Ising model on the layered tetragonal lattice, with J₁, J₂, J₃, J₄ and J₆

The infinite layered tetragonal lattice consists of the integer points (x, y, z), with metric R² = 2x² + 2y² + 3z². Each site has a spin σ = ±1, and H = Σ J σᵢσⱼ, counting each pair once, with couplings labelled by symmetry class.

class | R² | example | pairs per site
1 | 2 | (0,0,0) to (1,0,0) | 2
2 | 3 | (0,0,0) to (0,0,1) | 1
3 | 4 | (0,0,0) to (1,1,0) | 2
4 | 5 | (0,0,0) to (1,0,1) | 4
6 | 8 | (0,0,0) to (2,0,0) | 2

Bound the ground-state energy per site, E₀, for (J₁, J₂, J₃, J₄, J₆) = (−8, 6, 6, 3, 2), (3, −1, 2, −1, 1), (20, −16, 3, −5, 6), (3, −1, 2, 1, 1) and (3, 1, 1, 1, −1).

With spatial averages C = ⟨σᵢσⱼ⟩, the energy per site is E = 2J₁C₁ + J₂C₂ + 2J₃C₃ + 4J₄C₄ + 2J₆C₆. An inequality that holds in every state of a small cluster can be averaged over all the cluster's symmetry images. That makes it a linear constraint on these moments in any configuration, periodic or not. Below, a, b, c, … are the values on a cluster's sites, in order, and brackets give the classes of their pairs. Each step adds a constraint that the last optimum violates, and minimizes E again. The steps were picked from a wider search, with the final certificate known.

For (−8, 6, 6, 3, 2), E = −16C₁ + 6C₂ + 12C₃ + 12C₄ + 4C₆. Term by term, E ≥ −50 at the moments (C₁, C₂, C₃, C₄, C₆) = (1, −1, −1, −1, −1).
On the right triangle a (0,0,0), b (1,0,0), c (0,1,0) [ab, ac in class 1; bc in 3], ⟨(b+c−a)²⟩ = 3 − 4C₁ + 2C₃ ≥ 1, as the sum is odd, so L₁ = 1 − 2C₁ + C₃ ≥ 0. It was −2 at the last optimum; now linear programming gives E ≥ −34 at (0, −1, −1, −1, −1).
On the triangle a (1,0,0), b (0,1,0), c (0,0,1) [ab in 3; ac, bc in 4], (a+b+c)² ≥ 1 gives L₂ = 1 + C₃ + 2C₄ ≥ 0. It was −2; now E ≥ −26 at (1, −1, 1, −1, −1).
On (0,0,0), (1,0,0), (2,0,0) [ab, bc in 1; ac in 6], (a−b+c)² ≥ 1 gives L₃ = 1 − 2C₁ + C₆ ≥ 0. It was −2; now E ≥ −22 at (0, −1, −1, 0, −1).
On (0,0,0), (2,0,0), (1,1,0) [ac, bc in 3; ab in 6], (a+b+c)² ≥ 1 gives L₄ = 1 + 2C₃ + C₆ ≥ 0. It was −2; now E ≥ −62/3 at (1/3, −1, −1/3, −1/3, −1/3).
On the centred square a (0,−1,0), b (−1,0,0), c (0,0,0), d (1,0,0), e (0,1,0) [ac, bc, cd, ce in 1; ab, ad, be, de in 3; ae, bd in 6], ⟨(a+b−c+d+e)²⟩ = 5 − 8C₁ + 8C₃ + 4C₆ ≥ 1, so L₅ = 1 − 2C₁ + 2C₃ + C₆ ≥ 0. It was −2/3; now E ≥ −20 at (1/2, −1, 0, −1/2, 0).
The certificate is E + 20 = 4L₁ + 6L₂ + 3L₃ + L₅ + 6(1 + C₂), in which no term is negative. From above, a search of periodic cells suggests σ = −1 only where y + 2z ≡ 0, 1 mod 4 (4-site cell). Per cell 2 of 8, 4 of 4, 4 of 8, 12 of 16 and 4 of 8 pairs are antiparallel, which matches the optimum, so E₀ = −20.
Relative to the ordering energy (a uniformly random configuration’s energy minus this one’s), 20, the gap went 150%, 70%, 30%, 10%, 3.3%, 0, and dropping one constraint reopens it to 20% (L₁), 30% (L₂), 30% (L₃) or 3.3% (L₅). For general couplings the multipliers are −J₁ − 2J₆ on L₁, 2J₄ on L₂, (2J₄ + 2J₆ − J₁ − 2J₃)/2 on L₃, (J₁ + 2J₃ − 2J₄ + 2J₆)/2 on L₅ and J₂ on (1 + C₂). Varying J₃ alone, the proof holds for 5 ≤ J₃ ≤ 9. Below 5 the structure is beaten by σ = −1 only where z ≡ 0 mod 2 (2-site cell), with moments (1, −1, 1, −1, 1). Above 9 it is beaten by σ = −1 only where y + z ≡ 0 mod 2 (2-site cell), with moments (0, −1, −1, 0, 1).

For (3, −1, 2, −1, 1), E = 6C₁ − C₂ + 4C₃ − 4C₄ + 2C₆. With L₁ to L₅, E ≥ −13 at (−1, 1, −1, 1, 1).
On the sites of L₁, (a+b+c)² ≥ 1 gives L₆ = 1 + 2C₁ + C₃ ≥ 0. It was −2; now E ≥ −10 at (−1/2, 1, 0, 1, −1).
On the sites of L₂, (a+b−c)² ≥ 1 gives L₇ = 1 + C₃ − 2C₄ ≥ 0. It was −1; now E ≥ −9 at (−1, 1, 1, 1, −1).
On (0,0,0), (1,0,0), (0,0,1) [ab in 1; ac in 2; bc in 4], (a+b−c)² ≥ 1 gives L₈ = 1 + C₁ − C₂ − C₄ ≥ 0. It was −2; now E ≥ −7 at (−1, −1, 1, 1, −1).
On the sites of L₃, (a+b+c)² ≥ 1 gives L₉ = 1 + 2C₁ + C₆ ≥ 0. It was −2; now E ≥ −17/3 at (−1/3, 1/3, −1/3, 1/3, −1/3).
On a (−1,0,0), b (0,0,0), c (1,0,0), d (0,1,0), e (0,0,1) [ab, bc, bd in 1; be in 2; ad, cd in 3; ae, ce, de in 4; ac in 6], ⟨(a+b+c+d−e)²⟩ = 5 + 6C₁ − 2C₂ + 4C₃ − 6C₄ + 2C₆ ≥ 1, so L₁₀ = 2 + 3C₁ − C₂ + 2C₃ − 3C₄ + C₆ ≥ 0. It was −4/3; now E ≥ −13/3 at (−1/3, −1, −1/3, 1/3, −1/3).
On the sites of L₅, ⟨(a+b+c+d+e)²⟩ = 5 + 8C₁ + 8C₃ + 4C₆ ≥ 1, so L₁₁ = 1 + 2C₁ + 2C₃ + C₆ ≥ 0. It was −2/3; now E ≥ −4 at (−1/2, −1, 0, 1/2, 0).
The certificate is E + 4 = (1/3)L₆ + (1/6)L₉ + (4/3)L₁₀ + (1/2)L₁₁ + (1/3)(1 + C₂). Take σ = −1 only where 2x + y + 2z ≡ 0, 1 mod 4 (4-site cell). Per cell 6 of 8, 4 of 4, 4 of 8, 4 of 16 and 4 of 8 pairs are antiparallel, which matches the optimum, so E₀ = −4.
Relative to the ordering energy, 4, the gap went 225%, 150%, 125%, 75%, 42%, 8.3%, 0, and dropping one constraint reopens it to 8.3% (L₆), 8.3% (L₉), 25% (L₁₀) or 8.3% (L₁₁). As C₆ = −L₆ + (1/2)L₉ + (1/2)L₁₁, any configuration within ε of E₀ has −3ε ≤ C₆ ≤ 3ε.

For (20, −16, 3, −5, 6), E = 40C₁ − 16C₂ + 6C₃ − 20C₄ + 12C₆. With L₁ to L₁₁, E ≥ −28 at (−1/2, 1/2, 0, 0, 0).
The certificate is E + 28 = 14L₈ + 9L₉ + 2L₁₀ + L₁₁. Take σ = −1 only where x − y ≡ 0, 1 mod 4 (4-site cell). Per cell 4 of 8, 0 of 4, 4 of 8, 8 of 16 and 8 of 8 pairs are antiparallel, and the moments are (0, 1, 0, 0, −1), so E₀ = −28.
Relative to the ordering energy, 28, dropping one constraint reopens the gap to 60% (L₈), 64% (L₉), 7.1% (L₁₀) or 2.4% (L₁₁). The simpler choice of σ = −1 only where x + y + z ≡ 0 mod 2 (2-site cell) has moments (−1, −1, 1, 1, 1), so the certificate's nonzero term is L₁₁ = 2, and it lies 2 above the lower bound.

For (3, −1, 2, 1, 1), E = 6C₁ − C₂ + 4C₃ + 4C₄ + 2C₆. With L₁ to L₁₁, E ≥ −6 at (−1/2, 1, 0, −1/2, 0).
The certificate is E + 6 = 2L₂ + L₆ + (3/2)L₉ + (1/2)L₁₁ + (1 − C₂). Take σ = −1 only where 2x + y ≡ 0, 1 mod 4 (4-site cell). Per cell 6 of 8, 0 of 4, 4 of 8, 12 of 16 and 4 of 8 pairs are antiparallel, which matches the optimum, so E₀ = −6.
Relative to the ordering energy, 6, dropping one constraint reopens the gap to 33% (L₂), 8.3% (L₆), 50% (L₉) or 5.6% (L₁₁). For general couplings the multipliers are 2J₄ on L₂, J₁ − 2J₆ on L₆, (J₁ − 2J₃ + 2J₄ + 2J₆)/2 on L₉, (2J₃ + 2J₆ − J₁ − 2J₄)/2 on L₁₁ and −J₂ on (1 − C₂). Varying J₄ alone, the proof holds for 0 ≤ J₄ ≤ 3/2. Above 3/2 the structure is beaten by σ = −1 only where x + y ≡ 0 mod 2 (2-site cell), with moments (−1, 1, 1, −1, 1).

For (3, 1, 1, 1, −1), E = 6C₁ + C₂ + 2C₃ + 4C₄ − 2C₆. With L₁ to L₁₁, E ≥ −11 at (−1, −1, 1, −1, 1).
On the sites of L₈, (a+b+c)² ≥ 1 gives L₁₂ = 1 + C₁ + C₂ + C₄ ≥ 0. It was −2; now E ≥ −9 at (−1, 1, 1, −1, 1).
The certificate is E + 9 = (3/2)L₂ + (1/2)L₆ + L₁₂ + 4(1 + C₁) + 2(1 − C₆). Take σ = −1 only where x + y ≡ 0 mod 2 (2-site cell). Per cell 4 of 4, 0 of 2, 0 of 4, 8 of 8 and 0 of 4 pairs are antiparallel, which matches the optimum, so E₀ = −9.
Relative to the ordering energy, 9, the gap went 22%, 0, and dropping one constraint reopens it to 5.6% (L₆) or 22% (L₁₂). Dropping just L₂ costs nothing. As C₃ = 1 + L₆ − 2(1 + C₁), and C₃ ≤ 1 always, any configuration within ε of E₀ has 1 − (1/2)ε ≤ C₃ ≤ 1.

The searches whose results were kept took 1 s.